Bounding H² instead of H: an Ising–XXZ model on a star with three arms

Each site has a spin ½ with Pauli matrices X, Y, Z, and a string is a product of these. Enclose the lowest eigenvalue E₀ of
  (a) H = −2Z₁Z₂ − 2Z₁Z₃ − 2Z₁Z₄ + X₁X₂ + Y₁Y₂
  (b) H = −2Z₁Z₂ − 3Z₁Z₃ − 2Z₁Z₄ + 3X₁X₂ + 3Y₁Y₂
  (c) H = −2Z₁Z₂ − 2Z₁Z₃ − 2Z₁Z₄ + 3X₁X₂ + 3Y₁Y₂
  (d) H = −Z₁Z₂ − Z₁Z₃ − Z₁Z₄ + X₁X₃ + Y₁Y₃

Bounds are rounded outwards (lower ones down, upper ones up). Percentages come from the rounded numbers as printed.

(a) A sum Σ aP of mutually anticommuting strings squares to Σ a², so it is at least −√(Σ a²). Splitting the terms into such groups,
  X₁X₂ − 2Z₁Z₃ ≥ −√(1 + 4) = −√5
  Y₁Y₂ − 2Z₁Z₄ ≥ −√(1 + 4) = −√5
  −2Z₁Z₂ ≥ −2
and E₀ ≥ −2 − 2√5 ≥ −6.4722.

In H², only commuting pairs leave cross terms:
  2(−2Z₁Z₂)(−2Z₁Z₃) = 8Z₂Z₃
  2(−2Z₁Z₂)(−2Z₁Z₄) = 8Z₂Z₄
  2(−2Z₁Z₂)(X₁X₂) = 4Y₁Y₂
  2(−2Z₁Z₂)(Y₁Y₂) = 4X₁X₂
  2(−2Z₁Z₃)(−2Z₁Z₄) = 8Z₃Z₄
  2(X₁X₂)(Y₁Y₂) = −2Z₁Z₂
So H² = 14 + 8Z₂Z₃ + 8Z₂Z₄ + 4Y₁Y₂ + 4X₁X₂ + 8Z₃Z₄ − 2Z₁Z₂. Shifting H cancels Y₁Y₂ and X₁X₂: (H − 2)² = 18 + 8Z₂Z₃ + 8Z₂Z₄ + 6Z₁Z₂ + 8Z₃Z₄ + 8Z₁Z₃ + 8Z₁Z₄.

Grouping again,
  6Z₁Z₂ + 8Z₁Z₃ + 8Z₂Z₃ + 8Z₁Z₄ + 8Z₂Z₄ + 8Z₃Z₄ ≤ 46 (term by term)
Thus (H − 2)² ≤ 64 and E₀ ≥ −6.

For an upper bound, take the uniform mixture with Z₁Z₂ = Z₁Z₃ = Z₁Z₄ = 1. Only products of the fixed strings have nonzero means, so ⟨X₁X₂⟩ = ⟨Y₁Y₂⟩ = 0. This gives ⟨H⟩ = −2 − 2 − 2 = −6. The bounds meet, so E₀ = −6.

(b) Grouping the terms,
  3X₁X₂ − 3Z₁Z₃ ≥ −√(9 + 9) = −3√2
  3Y₁Y₂ − 2Z₁Z₄ ≥ −√(9 + 4) = −√13
  −2Z₁Z₂ ≥ −2
and E₀ ≥ −2 − 3√2 − √13 ≥ −9.8482.

The cross terms are
  2(−2Z₁Z₂)(−3Z₁Z₃) = 12Z₂Z₃
  2(−2Z₁Z₂)(−2Z₁Z₄) = 8Z₂Z₄
  2(−2Z₁Z₂)(3X₁X₂) = 12Y₁Y₂
  2(−2Z₁Z₂)(3Y₁Y₂) = 12X₁X₂
  2(−3Z₁Z₃)(−2Z₁Z₄) = 12Z₃Z₄
  2(3X₁X₂)(3Y₁Y₂) = −18Z₁Z₂
So H² = 35 + 12Z₂Z₃ + 8Z₂Z₄ + 12Y₁Y₂ + 12X₁X₂ + 12Z₃Z₄ − 18Z₁Z₂. Shifting H cancels Z₁Z₂: (H − 9/2)² = 221/4 + 12Z₂Z₃ + 8Z₂Z₄ − 15Y₁Y₂ − 15X₁X₂ + 12Z₃Z₄ + 27Z₁Z₃ + 18Z₁Z₄.

Grouping again,
  −15X₁X₂ + 27Z₁Z₃ ≤ √(225 + 729) = 3√106
  −15Y₁Y₂ + 18Z₁Z₄ ≤ √(225 + 324) = 3√61
  12Z₂Z₃ + 8Z₂Z₄ + 12Z₃Z₄ ≤ 32 (term by term)
Thus (H − 9/2)² ≤ 349/4 + 3√61 + 3√106 and E₀ ≥ −7.3983.

For an upper bound, take the uniform mixture with Z₁Z₂ = Z₁Z₃ = Z₁Z₄ = 1. Then ⟨X₁X₂⟩ = ⟨Y₁Y₂⟩ = 0. This gives ⟨H⟩ = −2 − 3 − 2 = −7.

Hence −7.3983 ≤ E₀ ≤ −7, a gap of 5.7% of the trial energy's depth below the spectrum's mean (at 0). Numerically (uncertified) E₀ ≈ −7.0000, so the lower bound has all of the slack.

(c) Grouping the terms,
  3X₁X₂ − 2Z₁Z₃ ≥ −√(9 + 4) = −√13
  3Y₁Y₂ − 2Z₁Z₄ ≥ −√(9 + 4) = −√13
  −2Z₁Z₂ ≥ −2
and E₀ ≥ −2 − 2√13 ≥ −9.2112.

The cross terms are
  2(−2Z₁Z₂)(−2Z₁Z₃) = 8Z₂Z₃
  2(−2Z₁Z₂)(−2Z₁Z₄) = 8Z₂Z₄
  2(−2Z₁Z₂)(3X₁X₂) = 12Y₁Y₂
  2(−2Z₁Z₂)(3Y₁Y₂) = 12X₁X₂
  2(−2Z₁Z₃)(−2Z₁Z₄) = 8Z₃Z₄
  2(3X₁X₂)(3Y₁Y₂) = −18Z₁Z₂
So H² = 30 + 8Z₂Z₃ + 8Z₂Z₄ + 12Y₁Y₂ + 12X₁X₂ + 8Z₃Z₄ − 18Z₁Z₂. Shifting H cancels Z₁Z₂: (H − 9/2)² = 201/4 + 8Z₂Z₃ + 8Z₂Z₄ − 15Y₁Y₂ − 15X₁X₂ + 8Z₃Z₄ + 18Z₁Z₃ + 18Z₁Z₄.

Grouping again,
  −15X₁X₂ + 18Z₁Z₃ ≤ √(225 + 324) = 3√61
  −15Y₁Y₂ + 18Z₁Z₄ ≤ √(225 + 324) = 3√61
  8Z₂Z₃ + 8Z₂Z₄ + 8Z₃Z₄ ≤ 24 (term by term)
Thus (H − 9/2)² ≤ 297/4 + 6√61 and E₀ ≥ −6.5051.

For an upper bound, take these blocks side by side (unnormalized, with Z = 1 on ↑):
  |↑↑↑⟩ on sites 1, 2 and 4, with ⟨Z₁⟩ = ⟨Z₁Z₂⟩ = ⟨Z₁Z₄⟩ = 1, ⟨X₁X₂⟩ = ⟨Y₁Y₂⟩ = 0
  |↑⟩ on site 3, with ⟨Z₃⟩ = 1
A term's mean is the product of its parts' means in the blocks. This gives ⟨H⟩ = −2 − 2 − 2 = −6.

Hence −6.5051 ≤ E₀ ≤ −6, a gap of 8.4% of the trial energy's depth below the spectrum's mean (at 0). Numerically E₀ ≈ −6.0000, so the lower bound has all of the slack.

(d) Grouping the terms,
  −Z₁Z₂ + X₁X₃ ≥ −√(1 + 1) = −√2
  Y₁Y₃ − Z₁Z₄ ≥ −√(1 + 1) = −√2
  −Z₁Z₃ ≥ −1
and E₀ ≥ −1 − 2√2 ≥ −3.8285.

The cross terms are
  2(−Z₁Z₂)(−Z₁Z₃) = 2Z₂Z₃
  2(−Z₁Z₂)(−Z₁Z₄) = 2Z₂Z₄
  2(−Z₁Z₃)(−Z₁Z₄) = 2Z₃Z₄
  2(−Z₁Z₃)(X₁X₃) = 2Y₁Y₃
  2(−Z₁Z₃)(Y₁Y₃) = 2X₁X₃
  2(X₁X₃)(Y₁Y₃) = −2Z₁Z₃
So H² = 5 + 2Z₂Z₃ + 2Z₂Z₄ + 2Z₃Z₄ + 2Y₁Y₃ + 2X₁X₃ − 2Z₁Z₃. Shifting H cancels Y₁Y₃, X₁X₃ and Z₁Z₃: (H − 1)² = 6 + 2Z₂Z₃ + 2Z₂Z₄ + 2Z₁Z₂ + 2Z₃Z₄ + 2Z₁Z₄.

Grouping again,
  2Z₁Z₂ + 2Z₂Z₃ + 2Z₁Z₄ + 2Z₂Z₄ + 2Z₃Z₄ ≤ 10 (term by term)
Thus (H − 1)² ≤ 16 and E₀ ≥ −3.

For an upper bound, take the uniform mixture with Z₁Z₂ = Z₁Z₃ = Z₁Z₄ = 1. Then ⟨X₁X₃⟩ = ⟨Y₁Y₃⟩ = 0. This gives ⟨H⟩ = −1 − 1 − 1 = −3. The bounds meet, so E₀ = −3.